A sum of squares for a Heisenberg magnet on an infinite chain of corner-sharing squares

Site i has spin sᵢ and spin vector Sᵢ (ħ = 1). H is the sum of h over all shifts of the site numbers by multiples of 3. Enclose the ground-state energy per cell, e₀, for
  h = 2S₁·S₂ + 2S₁·S₃ + S₂·S₄ + S₃·S₄, with all spins 1/2

Bounds are rounded outwards (lower ones down, upper ones up). Percentages come from the rounded numbers as printed.

The aim is to write the energy as a constant plus squares A†A, whose means cannot be negative. Write [i j] for 4Sᵢ·Sⱼ. For spins ½, [i j]² = 3 − 2[i j] and [i j][j k] + [j k][i j] = 2[i k]. H is unchanged by shifts. Average the ground state over them, and write ≃ between operators that then have equal means. Let K = 4h = 2[1 2] + 2[1 3] + [2 4] + [3 4], and take
  A₁ = 9 + [2 4] + [3 4] + 2[4 5] + 2[4 6]
    A₁² = 111 + 16[2 4] + 16[3 4] + 28[4 5] + 28[4 6] + 2[2 3] + 4[2 5] + 4[2 6] + 4[3 5] + 4[3 6] + 8[5 6] ≃ 111 + 16[2 4] + 16[3 4] + 28[1 2] + 28[1 3] + 10[2 3] + 4[2 5] + 4[2 6] + 4[3 5] + 4[3 6]
  A₂ = 3 − [2 5] − [3 5] + [4 5] + 2[5 6]
    A₂² = 30 − 8[2 5] − 8[3 5] + 4[4 5] + 4[5 6] + 2[2 3] − 2[2 4] − 4[2 6] − 2[3 4] − 4[3 6] + 4[4 6] ≃ 30 − 8[2 5] − 8[3 5] + 4[1 2] + 6[2 3] − 2[2 4] − 4[2 6] − 2[3 4] − 4[3 6] + 4[1 3]
Let W = 2A₁² + A₂², and compare it with the energy term by term:
operator | coefficient in W | in 30K
[1 2] | 2·28 + 4 = 60 | 60
[1 3] | 2·28 + 4 = 60 | 60
[2 4] | 2·16 − 2 = 30 | 30
[3 4] | 2·16 − 2 = 30 | 30
[2 3] | 2·10 + 6 = 26 | 0
[2 5] | 2·4 − 8 = 0 | 0
[2 6] | 2·4 − 4 = 4 | 0
[3 5] | 2·4 − 8 = 0 | 0
[3 6] | 2·4 − 4 = 4 | 0
1 | 2·111 + 30 = 252 | 0
So 30K ≃ W − 252 − 26[2 3] − 4[2 6] − 4[3 6]. As ⟨W⟩ ≥ 0 and each bracket is −3 or 1, 4e₀ ≥ (−252 − 26 − 4 − 4)/30 = −143/15 ≥ −9.5334.

For an upper bound, take the state, repeated every three sites, with
  S₁ and S₂ + S₃ (spin 1) coupled to spin 1/2 up, with scalar product −1 and ⟨S₁ᶻ⟩ = −1/6, ⟨S₂ᶻ⟩ = ⟨S₃ᶻ⟩ = 1/3
In a group of sites at its largest spin p, Sᵢ acts as sᵢ/p times the group's spin, and an inner bond gives sᵢsⱼ. The moments follow from a rule: if spins p and q are coupled to total spin S with Sᶻ = S, the first has the mean z component [S(S+1) + p(p+1) − q(q+1)]/(2S + 2). A bond between separate factors of the state gives ⟨Sᵢᶻ⟩⟨Sⱼᶻ⟩. This gives ⟨h⟩ = 2·(−1/2) + 2·(−1/2) + (1/3)·(−1/6) + (1/3)·(−1/6) = −19/9 ≤ −2.1111.

Hence −2.3834 ≤ e₀ ≤ −2.1111, a gap of 13% of the trial energy's depth below the spectrum's mean (at 0). A ring of 12 sites gives −2.296 (uncertified).